The minimal polynomial of six Pauli strings on two qubits

Each site has a spin ½ with Pauli matrices X, Y, Z, and a string is a product of these. Without writing a matrix, find the lowest eigenvalue E₀ of
  (a) H = 2Y₁ − Z₁X₂ − Y₁X₂ + 3Y₁Z₂ − 2X₁Y₂ + 2Z₁Y₂
  (b) H = Y₁ − 3Z₁X₂ + Y₁X₂ + 2Y₁Z₂ − 3X₁Y₂ − Z₁Y₂
  (c) H = −Y₁ + Z₁X₂ + Y₁X₂ + Y₁Z₂ − X₁Y₂ + Z₁Y₂

Bounds are rounded outwards (lower ones down, upper ones up). Percentages come from the rounded numbers as printed, and are rounded up.

(a) In H², only commuting pairs leave cross terms:
  2(2Y₁)(−Y₁X₂) = −4X₂
  2(2Y₁)(3Y₁Z₂) = 12Z₂
  2(−Z₁X₂)(3Y₁Z₂) = 6X₁Y₂
  2(−Z₁X₂)(−2X₁Y₂) = −4Y₁Z₂
  2(−Y₁X₂)(−2X₁Y₂) = 4Z₁Z₂
  2(−Y₁X₂)(2Z₁Y₂) = 4X₁Z₂
  2(3Y₁Z₂)(−2X₁Y₂) = 12Z₁X₂
  2(3Y₁Z₂)(2Z₁Y₂) = 12X₁X₂
Multiplying on,
  H² = 23 + 12X₁X₂ − 4X₂ + 12Z₂ + 6X₁Y₂ − 4Y₁Z₂ + 4Z₁Z₂ + 4X₁Z₂ + 12Z₁X₂
  H³ = −36 + 86Y₁ − 49Z₁X₂ − 47Y₁X₂ + 147Y₁Z₂ − 90X₁Y₂ + 86Z₁Y₂ + 4Z₁ − 8Z₂ − 4Y₁Y₂ − 6Z₁Z₂ − 8X₁X₂
  H⁴ = 1061 + 552X₁X₂ − 184X₂ + 552Z₂ − 96Z₁Y₂ + 372X₁Y₂ − 328Y₁Z₂ + 184Z₁Z₂ + 184X₁Z₂ + 600Z₁X₂ − 96Y₁ + 48Y₁X₂

Try H⁴ = a + bH + cH² + dH³. Four of the coefficients require
  X₂: −4c = −184
  Z₁: 4d = 0
  Y₁: 2b + 86d = −96
  constant: a + 23c − 36d = 1061
The only solution is a = 3, b = −48, c = 46, d = 0, and it fits every string. No lower degree works, so the eigenvalues are exactly the roots of x⁴ − 46x² + 48x − 3 = (x − 1)(x³ + x² − 45x + 3). At x = −7.26 − u, x³ + x² − 45x + 3 is −(u³ + 20.78u² + 98.6028u + 0.249…), which has no zero for u ≥ 0, and at x = −7.25 it has the other sign, about 0.73. The factor x − 1 vanishes at 1. So the lowest root lies between −7.26 and −7.25.

For comparison, take the state (unnormalized, with Z = 1 on ↑):
  7|↑↑⟩ + (2 − 2i)|↑↓⟩ + (1 − 6i)|↓↑⟩ + (2 + 4i)|↓↓⟩ on sites 1 and 2, with ⟨Y₁⟩ = ⟨Z₁Y₂⟩ = −10/19, ⟨X₁Y₂⟩ = 2/3, ⟨Y₁X₂⟩ = 6/19, ⟨Y₁Z₂⟩ = −18/19, ⟨Z₁X₂⟩ = 12/19
This gives ⟨H⟩ = 2·(−10/19) − 12/19 − 6/19 + 3·(−18/19) − 2·(2/3) + 2·(−10/19) = −412/57 ≤ −7.2280. So −7.26 ≤ E₀ ≤ −7.25, and that state misses at most 0.45% of E₀.

(b) The cross terms are
  2(Y₁)(Y₁X₂) = 2X₂
  2(Y₁)(2Y₁Z₂) = 4Z₂
  2(−3Z₁X₂)(2Y₁Z₂) = 12X₁Y₂
  2(−3Z₁X₂)(−3X₁Y₂) = −18Y₁Z₂
  2(Y₁X₂)(−3X₁Y₂) = −6Z₁Z₂
  2(Y₁X₂)(−Z₁Y₂) = 2X₁Z₂
  2(2Y₁Z₂)(−3X₁Y₂) = 12Z₁X₂
  2(2Y₁Z₂)(−Z₁Y₂) = −4X₁X₂
Multiplying on,
  H² = 25 − 4X₁X₂ + 2X₂ + 4Z₂ + 12X₁Y₂ − 18Y₁Z₂ − 6Z₁Z₂ + 2X₁Z₂ + 12Z₁X₂
  H³ = −108 + 35Y₁ − 153Z₁X₂ + 47Y₁X₂ + 130Y₁Z₂ − 159X₁Y₂ − 35Z₁Y₂ − 6Z₁ − 18Z₂ − 6Y₁Y₂ + 12Z₁Z₂ + 18X₁X₂
  H⁴ = 1313 − 200X₁X₂ + 100X₂ + 200Z₂ + 144Z₁Y₂ + 1032X₁Y₂ − 1188Y₁Z₂ − 300Z₁Z₂ + 100X₁Z₂ + 1032Z₁X₂ − 144Y₁ − 144Y₁X₂

Try H⁴ = a + bH + cH² + dH³. Four of the coefficients require
  X₂: 2c = 100
  Z₁: −6d = 0
  Y₁: b + 35d = −144
  constant: a + 25c − 108d = 1313
The only solution is a = 63, b = −144, c = 50, d = 0, which fits every string and gives x⁴ − 50x² + 144x − 63 = (x − 3)(x³ + 3x² − 41x + 21). At x = −8.27 − u, x³ + 3x² − 41x + 21 is −(u³ + 21.81u² + 114.5587u + 0.360…), and at x = −8.26 it is about 0.78. The factor x − 3 vanishes at 3. So the lowest root lies between −8.27 and −8.26.

For comparison, take the state:
  6i|↑↑⟩ + (−1 + 6i)|↑↓⟩ + 7|↓↑⟩ + (−5 − i)|↓↓⟩ on sites 1 and 2, with ⟨Y₁⟩ = −11/74, ⟨X₁Y₂⟩ = 36/37, ⟨Y₁X₂⟩ = −6/37, ⟨Y₁Z₂⟩ = −73/74, ⟨Z₁X₂⟩ = 71/74, ⟨Z₁Y₂⟩ = 13/74
This gives ⟨H⟩ = −11/74 − 3·(71/74) − 6/37 + 2·(−73/74) − 3·(36/37) − 13/74 = −611/74 ≤ −8.2567. So −8.27 ≤ E₀ ≤ −8.26, and that state misses at most 0.17% of E₀.

(c) The cross terms are
  2(−Y₁)(Y₁X₂) = −2X₂
  2(−Y₁)(Y₁Z₂) = −2Z₂
  2(Z₁X₂)(Y₁Z₂) = −2X₁Y₂
  2(Z₁X₂)(−X₁Y₂) = 2Y₁Z₂
  2(Y₁X₂)(−X₁Y₂) = −2Z₁Z₂
  2(Y₁X₂)(Z₁Y₂) = −2X₁Z₂
  2(Y₁Z₂)(−X₁Y₂) = 2Z₁X₂
  2(Y₁Z₂)(Z₁Y₂) = 2X₁X₂
Multiplying on,
  H² = 6 + 2X₁X₂ − 2X₂ − 2Z₂ − 2X₁Y₂ + 2Y₁Z₂ − 2Z₁Z₂ − 2X₁Z₂ + 2Z₁X₂
  H³ = 6 − 10Y₁ + 10Z₁X₂ + 12Y₁X₂ + 14Y₁Z₂ − 12X₁Y₂ + 10Z₁Y₂ − 2Z₁ − 2Z₂ − 2Y₁Y₂ − 2Z₁Z₂ + 2X₁X₂
  H⁴ = 68 + 24X₁X₂ − 24X₂ − 24Z₂ + 8Z₁Y₂ − 32X₁Y₂ + 32Y₁Z₂ − 24Z₁Z₂ − 24X₁Z₂ + 32Z₁X₂ − 8Y₁ + 8Y₁X₂

Try H⁴ = a + bH + cH² + dH³. Four of the coefficients require
  X₂: −2c = −24
  Z₁: −2d = 0
  Y₁: −b − 10d = −8
  constant: a + 6c + 6d = 68
The only solution is a = −4, b = 8, c = 12, d = 0, which fits every string and gives x⁴ − 12x² − 8x + 4. At x = −2.98 − u, it is u⁴ + 11.92u³ + 41.2824u² + 42.33…u + 0.136…, and at x = −2.97 it is about −0.28. So the lowest root lies between −2.98 and −2.97.

For comparison, take the state:
  (2 − 2i)|↑↑⟩ − 7|↑↓⟩ + (−2 + 4i)|↓↑⟩ + (−2 − 4i)|↓↓⟩ on sites 1 and 2, with ⟨Y₁⟩ = 64/97, ⟨X₁Y₂⟩ = 32/97, ⟨Y₁X₂⟩ = −80/97, ⟨Y₁Z₂⟩ = −48/97, ⟨Z₁X₂⟩ = −4/97, ⟨Z₁Y₂⟩ = −60/97
This gives ⟨H⟩ = −64/97 − 4/97 − 80/97 − 48/97 − 32/97 − 60/97 = −288/97 ≤ −2.9690. So −2.98 ≤ E₀ ≤ −2.97, and that state misses at most 0.37% of E₀.